Building a superpotential for a potential that changes its power, one function at a time

In the continuum in three dimensions, H = −∇² + V(r) (ħ = 1, mass ½), with V(r) = 0.5√(1 + r). Bound the lowest level E with ℓ = 0 and with ℓ = 1 by factorizing H. Errors are relative to the kinetic energy.

Bounds are rounded outwards (lower ones down, upper ones up). Errors come from the printed numbers, unless stated otherwise.

For ℓ = 0 and any φ(r), let A = d/dr − 1/r + φ. On reduced radial functions H = A†A + L, where L = V + φ′ + 2φ/r − φ², so E ≥ inf L (Barta), as A†A ≥ 0. If the solution of Au = 0 has a finite norm and energy, it gives the upper bound ⟨L⟩. Maximizing inf L is a convex problem. Of 27 candidate terms, each step adds the one that does best and can be rounded and proved in interval arithmetic, with near ties going to the shorter formula. A few of the others, picked by rank, are compared with it, using unrounded and uncertified optima. The tables give each step's bounds, L at a few radii, and the time to round and prove the lower bound. Errors are measured from the middle of the node count's interval.

1. Alone, r e^(−0.2r) leaves an error of 19%. Using r/√(4 + r²) instead would make it 1.3 times as large, and using r/(25 + r²) instead would make it 1.7 times as large. With φ = 0.23r e^(−0.2r), L = 0.5√(1 + r) + 0.69e^(−0.2r) − 0.046r e^(−0.2r) − 0.0529r²e^(−0.4r) ≥ 1.159, tightest at r ≈ 3.0.
2. Adding r/√(100 + r²) removes 42% of the error. That gain would be 93% as large with r e^(−0.1r), under 1% with 1/√r and under 1% with a constant. With φ = 0.18r e^(−0.2r) + 0.45r/√(100 + r²), L = 0.5√(1 + r) + 0.54e^(−0.2r) − 0.036r e^(−0.2r) + 1.35/√(100 + r²) − 0.0324r²e^(−0.4r) − 0.162r²e^(−0.2r)/√(100 + r²) − 0.2025r²/(100 + r²) − 0.45r²/(100 + r²)^(3/2) ≥ 1.174, tightest at r ≈ 0 and 3.9. Here u = r exp(−0.45√(100 + r²) + 4.5e^(−0.2r) + 0.9r e^(−0.2r)).
3. Adding r e^(−0.5r) removes 94% of the error. That gain would be 97% as large with r/√(25 + r²), 87% with e^(−0.2r) and 72% with 1/r. With φ = 0.025r e^(−0.2r) + 1.0776r/√(100 + r²) + 0.0984r e^(−0.5r), φ′ = 0.005(5 − r)e^(−0.2r) + 107.76/(100 + r²)^(3/2) + 0.0492(2 − r)e^(−0.5r) and L ≥ 1.1933, tightest at r ≈ 2.8 and 6.7.
4. Adding r/(4 + r²) removes 85% of the error. That gain would be 93% as large with r e^(−0.25r²). With φ = 0.028r e^(−0.2r) + 1.0745r/√(100 + r²) + 0.1112r e^(−0.5r) − 0.0595r/(4 + r²), φ′ = 0.0056(5 − r)e^(−0.2r) + 107.45/(100 + r²)^(3/2) + 0.0556(2 − r)e^(−0.5r) + 0.0595(2 + r)(r − 2)/(4 + r²)² and L ≥ 1.19426, tightest at r ≈ 2.9 and 6.0.
5. Adding r e^(−0.04r²) removes 39% of the error. That gain would be 42% as large with r/√(4 + r²). With φ = 0.005r e^(−0.2r) + 1.1304r/√(100 + r²) + 0.1191r e^(−0.5r) − 0.0505r/(4 + r²) + 0.00694r e^(−0.04r²), φ′ = 0.001(5 − r)e^(−0.2r) + 113.04/(100 + r²)^(3/2) + 0.05955(2 − r)e^(−0.5r) + 0.0505(2 + r)(r − 2)/(4 + r²)² + 0.0002776(25 − 2r²)e^(−0.04r²) and L ≥ 1.194325, tightest at r ≈ 0.94, 3.1 and 6.9.

A validated node count gives 1.194424772 < E < 1.194424773, with a kinetic energy near 0.188.
step | lower | error | upper | error | L(0.5) | L(1.7) | L(3) | L(4.7) | L(8) | time
1 | 1.159 | 19% | u ∉ L² | – | 1.205 | 1.180 | 1.160 | 1.201 | 1.427 | 10 ms
2 | 1.174 | 11% | 1.1959 | 0.78% | 1.209 | 1.208 | 1.182 | 1.181 | 1.316 | 40 ms
3 | 1.1933 | 0.60% | 1.1944270 | 0.0012% | 1.2006 | 1.1953 | 1.1934 | 1.1942 | 1.1949 | 80 ms
4 | 1.19426 | 0.088% | 1.19442546 | 0.00037% | 1.19480 | 1.19449 | 1.19427 | 1.19447 | 1.19715 | 90 ms
5 | 1.194325 | 0.053% | 1.194424826 | 0.000028% | 1.194688 | 1.194518 | 1.194328 | 1.194490 | 1.194678 | 0.2 s

Refitting without one term multiplies the final unrounded error by 1.1 (r e^(−0.2r)), 18 (r/√(100 + r²)), 13 (r e^(−0.5r)), 10 (r/(4 + r²)) and 1.6 (r e^(−0.04r²)). At step 4 the dual optimum (uncertified), the lowest-energy distribution that these terms can't rule out, puts probabilities 0.14, 0.68 and 0.18 at r ≈ 0.90, 2.9 and 6.0. Its ⟨r⟩ ≈ 3.18 and ⟨V⟩ ≈ 1.01 compare with the true 3.18 and 1.01.

For ℓ = 1, L = V + φ′ + 4φ/r − φ².

1. Alone, r/√(4 + r²) leaves an error of 20%. Using r/(25 + r²) instead would make it 1.1 times as large, and using r e^(−0.2r) instead would make it 1.1 times as large. With φ = 0.5r/√(4 + r²), L = 0.5√(1 + r) + 2.5/√(4 + r²) − 0.25r²/(4 + r²) − 0.5r²/(4 + r²)^(3/2) ≥ 1.386, tightest at r ≈ 4.3. Here u = r² exp(−0.5√(4 + r²)).
2. Adding r/√(400 + r²) removes 86% of the error. That gain would be 98% as large with r/(400 + r²). With φ = 0.262r/√(4 + r²) + 1.099r/√(400 + r²), L = 0.5√(1 + r) + 1.31/√(4 + r²) + 5.495/√(400 + r²) − 0.068644r²/(4 + r²) − 0.575876r²/√(1600 + 404r² + r⁴) − 0.262r²/(4 + r²)^(3/2) − 1.207801r²/(400 + r²) − 1.099r²/(400 + r²)^(3/2) ≥ 1.4285, tightest at r ≈ 4.4 and 16. Here u = r² exp(−1.099√(400 + r²) − 0.262√(4 + r²)).
3. Adding r e^(−0.0025r²) removes 9.7% of the error. That gain would be 91% as large with r/(400 + r²). With φ = 0.257r/√(4 + r²) + 0.9r/√(400 + r²) + 0.0125r e^(−0.0025r²), φ′ = 1.028/(4 + r²)^(3/2) + 360/(400 + r²)^(3/2) + 0.0000625(200 − r²)e^(−0.0025r²) and L ≥ 1.4292, tightest at r ≈ 4.8.

A validated node count gives 1.435686 < E < 1.435687, with a kinetic energy near 0.244.
step | lower | error | upper | error | L(1) | L(3) | L(4.6) | L(6.6) | L(10) | time
1 | 1.386 | 20% | 1.449 | 5.5% | 1.730 | 1.424 | 1.388 | 1.446 | 1.616 | 20 ms
2 | 1.4285 | 2.9% | 1.43582 | 0.055% | 1.5142 | 1.4384 | 1.4287 | 1.4352 | 1.4379 | 50 ms
3 | 1.4292 | 2.7% | 1.43589 | 0.083% | 1.5160 | 1.4417 | 1.4294 | 1.4313 | 1.4318 | 80 ms

These factorizations alone put the excitation energy between 0.2347 and 0.2415.